Exactly solvable pieces for the spin-2 Heisenberg model on the J₁–J₂ body-centred cubic lattice, J = (1, 1/2)

Spins 2 sit on the infinite J₁–J₂ body-centred cubic lattice. Its 3D cell has one site (A), and A(1,0,0) is A shifted by (1,0,0) cells. Each cell's seven bonds form two symmetry classes:
class 1, J₁ = 1: A–A(1,0,0), A–A(0,1,0), A–A(0,0,1), A–A(1,1,1) (first neighbours, making a connected net)
class 2, J₂ = 1/2: A–A(1,1,0), A–A(1,0,1), A–A(0,1,1) (second neighbours, making separate nets)
H = Σ J Sᵢ·Sⱼ counts each bond once, with ħ = 1. Bound the ground-state energy per site, e.

Decimal bounds are rounded outwards (lower ones down, upper ones up). Gaps and percentages come from the printed numbers.

Let cₖ be the mean of ⟨S·S⟩ over class k. The classes have 4 and 3 bonds per site, so e = 4c₁ + (3/2)c₂. An operator inequality on a small piece, averaged over its symmetry copies, constrains c₁ and c₂ in any state. Minimizing e under such constraints gives a lower bound. A piece's sites are numbered as listed, and a sum of spins shares its letter with its quantum number.

Single bonds allow −6 ≤ c₁, c₂ ≤ 4, so e ≥ −33, with the optimum c = (−6, −6).

Stars.
(a) On the eight-arm star {A, A(1,0,0), A(−1,0,0), A(0,1,0), A(0,−1,0), A(0,0,1), A(0,0,−1), A(1,1,1), A(−1,−1,−1)}, K = S₂+…+S₉ and T = S₁+K give S₁·K = (1/2)T(T+1) − (1/2)K(K+1) − 3, with minimum −34 at (K, T) = (16, 14) (next −32 at (15, 13), then −30 at (14, 12)). Its eight bonds of class 1 give 8c₁ ≥ −34, which the last optimum's −48 violates.
(b) On the 14-arm star {A, A(1,0,0), A(−1,0,0), A(0,1,0), A(0,−1,0), A(0,0,1), A(0,0,−1), A(1,1,0), A(−1,−1,0), A(1,0,1), A(−1,0,−1), A(0,1,1), A(0,−1,−1), A(1,1,1), A(−1,−1,−1)}, K = S₂+…+S₁₅ and T = S₁+K give S₁·K = (1/2)T(T+1) − (1/2)K(K+1) − 3, with minimum −58 at (K, T) = (28, 26) (next −56 at (27, 25), then −54 at (26, 24)). Its eight class-1 and six class-2 bonds give 8c₁ + 6c₂ ≥ −58, which the last optimum's −84 violates.
By (a) and (b), e = (1/4)(8c₁) + (1/4)(8c₁ + 6c₂) ≥ −17/2 − 29/2 = −23, now at c = (−17/4, −4).

Simplices.
(c) On the tetrahedron {A, A(1,0,0), A(0,0,−1), A(0,−1,−1)}, T = S₁+S₂+S₃+S₄ gives S₁·S₂ + S₁·S₃ + S₁·S₄ + S₂·S₃ + S₂·S₄ + S₃·S₄ = (1/2)T(T+1) − 12, with minimum −12 at T = 0 (next −11 at 1, then −9 at 2). Its bonds 1–2, 1–3, 2–4, 3–4 (class 1) and 1–4, 2–3 (class 2) give 4c₁ + 2c₂ ≥ −12, which the last optimum's −25 violates.
By (a) and (c), e = (1/8)(8c₁) + (3/4)(4c₁ + 2c₂) ≥ −17/4 − 9 = −53/4, now at c = (−17/4, 5/2).

Complete multipartite pieces gain nothing, as c = (−17/4, 5/2) still satisfies all 7 inequalities kept for these pieces, which aren't listed here.

Pieces with weighted inner bonds.
(d) On the triangular bipyramid {A, A(1,−1,0), A(1,0,0), A(0,−1,0), A(1,0,1)}, K = S₁+S₂, L = S₃+S₄+S₅ and T = K+L give 3K·L + 5(S₃·S₄ + S₃·S₅ + S₄·S₅) = (3/2)T(T+1) + L(L+1) − (3/2)K(K+1) − 45, with minimum −60 at (K, L, T) = (4, 2, 2) and (4, 3, 1) (next −55 at (4, 1, 3) and (4, 4, 0)). Its bonds 1–3, 1–4, 2–3, 2–4, 3–5, 4–5 (class 1) and 1–5, 2–5, 3–4 (class 2), counted with their weights, give 22c₁ + 11c₂ ≥ −60, which the last optimum's −66 violates.
(e) On the four-triangle windmill {A, A(1,0,0), A(1,1,1), A(−1,0,0), A(−1,−1,−1), A(0,1,0), A(0,0,−1), A(0,−1,0), A(0,0,1)}, K = S₂+S₃, L = S₄+S₅, M = S₆+S₇, N = S₈+S₉, P = K+L+M+N and T = S₁+P give 2S₁·P + S₈·S₉ + S₆·S₇ + S₄·S₅ + S₂·S₃ = T(T+1) − P(P+1) + (1/2)N(N+1) + (1/2)M(M+1) + (1/2)L(L+1) + (1/2)K(K+1) − 30, with minimum −52 at (K, L, M, N, P, T) = (3, 3, 3, 3, 12, 10), (3, 3, 3, 4, 13, 11), (3, 3, 4, 4, 14, 12), (3, 4, 4, 4, 15, 13) and (4, 4, 4, 4, 16, 14) (next −51), up to swapping like groups of sites. Its eight class-1 and four class-2 bonds, counted with their weights, give 16c₁ + 4c₂ ≥ −52, which the last optimum's −58 violates.
By (d) and (e), e = (1/11)(22c₁ + 11c₂) + (1/8)(16c₁ + 4c₂) ≥ −60/11 − 13/2 = −263/22, now at c = (−83/22, 23/11).

Trial states give upper bounds.
Put A up, reversing with each step along the first, second or third axis. Then 4 of 4 and 0 of 3 bonds are antiparallel, so c = (−4, 4) and e ≤ −10.
On each antiparallel bond, with i up and j down, now apply exp(−2iθ SˣᵢSʸⱼ), and write s = sin θ, u = cos θ. These gates commute, and a partner of spin S shortens a site's mean spin by u^(2S). Summing 2S over a site's partners gives m = 32. With g = uᵐ⁻¹, a gated bond's ⟨S·S⟩ is multiplied by gᵢgⱼ + s(gᵢ + gⱼ), and any other's by u^(2S) for each partner that its ends don't share:
  c₁ = −4u⁶² − 8su³¹
  c₂ = 4u³²
At s = 0.04, c ≈ (−4.11844, 3.89882) and e ≤ −10.6255.

Each row keeps the pieces above it, except in the last column. Gaps run from the exact fractions above to the −10.6255 of the gated state, relative to its magnitude.
pieces added | inequalities kept for these pieces (the strongest for each left side) | e ≥ | gap | e ≥ from these and single bonds
single bonds | 4 | −33.0000 | 211% | −33.0000
stars | 6 | −23.0000 | 116% | −23.0000
simplices | 1 | −13.2500 | 25% | −14.0000
complete multipartite pieces | 7 | −13.2500 | 25% | −15.0000
pieces with weighted inner bonds | 178 | −11.9546 | 13% | −11.9546
The last column also rests on:
  8c₁ ≥ −36, from equal weights on the complete bipartite graph of 2 + 4 sites {A, A(1,1,0), A(1,0,0), A(0,1,0), A(0,0,−1), A(1,1,1)}
  8c₁ + 5c₂ ≥ −26, from equal weights on the complete multipartite graph of 1 + 1 + 2 + 2 sites {A, A(1,1,0), A(1,0,0), A(0,1,0), A(0,0,−1), A(1,1,1)}
  for simplices, e = (1/2)(−c₂) + (4c₁ + 2c₂) ≥ −2 − 12 = −14
  for complete multipartite pieces, e = (1/5)(8c₁) + (3/10)(8c₁ + 5c₂) ≥ −36/5 − 39/5 = −15
Of the inequalities kept in all rows together, 185 aren't printed above, as no bound in the table needs them.

So −11.9546 ≤ e ≤ −10.6255. The gated state leaves slack 12.2813 in (d) and 1.7002 in (e). Multiplied by 1/11 and 1/8, that is 84% and 16% of the gap of 1.3291. With e ≤ −10.6255, single bonds and the lettered inequalities force −4.250 ≤ c₁ ≤ −2.443; c₂ ≥ −0.568.

Varying J₂ alone also uses:
  6c₂ ≥ −26, from equal weights on the six-arm star {A, A(1,1,0), A(−1,−1,0), A(1,0,1), A(−1,0,−1), A(0,1,1), A(0,−1,−1)}
  40c₁ + 22c₂ ≥ −116, from weights 6 (1–2), 5 (1–3, 1–4, 1–5, 1–6, 2–3, 2–4, 2–5, 2–6) and 4 (3–5, 3–6, 4–5, 4–6) on the 6-site piece {A, A(1,1,0), A(1,0,0), A(0,1,0), A(0,0,−1), A(1,1,1)}
The bound is then a broken line:
J₂ | optimal c | e ≥
0 to 1/3 | (−17/4, 4) | −17 + 12J₂
1/3 to 2/3 | (−83/22, 23/11) | −166/11 + (69/11)J₂
2/3 to 11/15 | (−1, −38/11) | −4 − (114/11)J₂
11/15 to 2 | (−31/60, −13/3) | −31/15 − 13J₂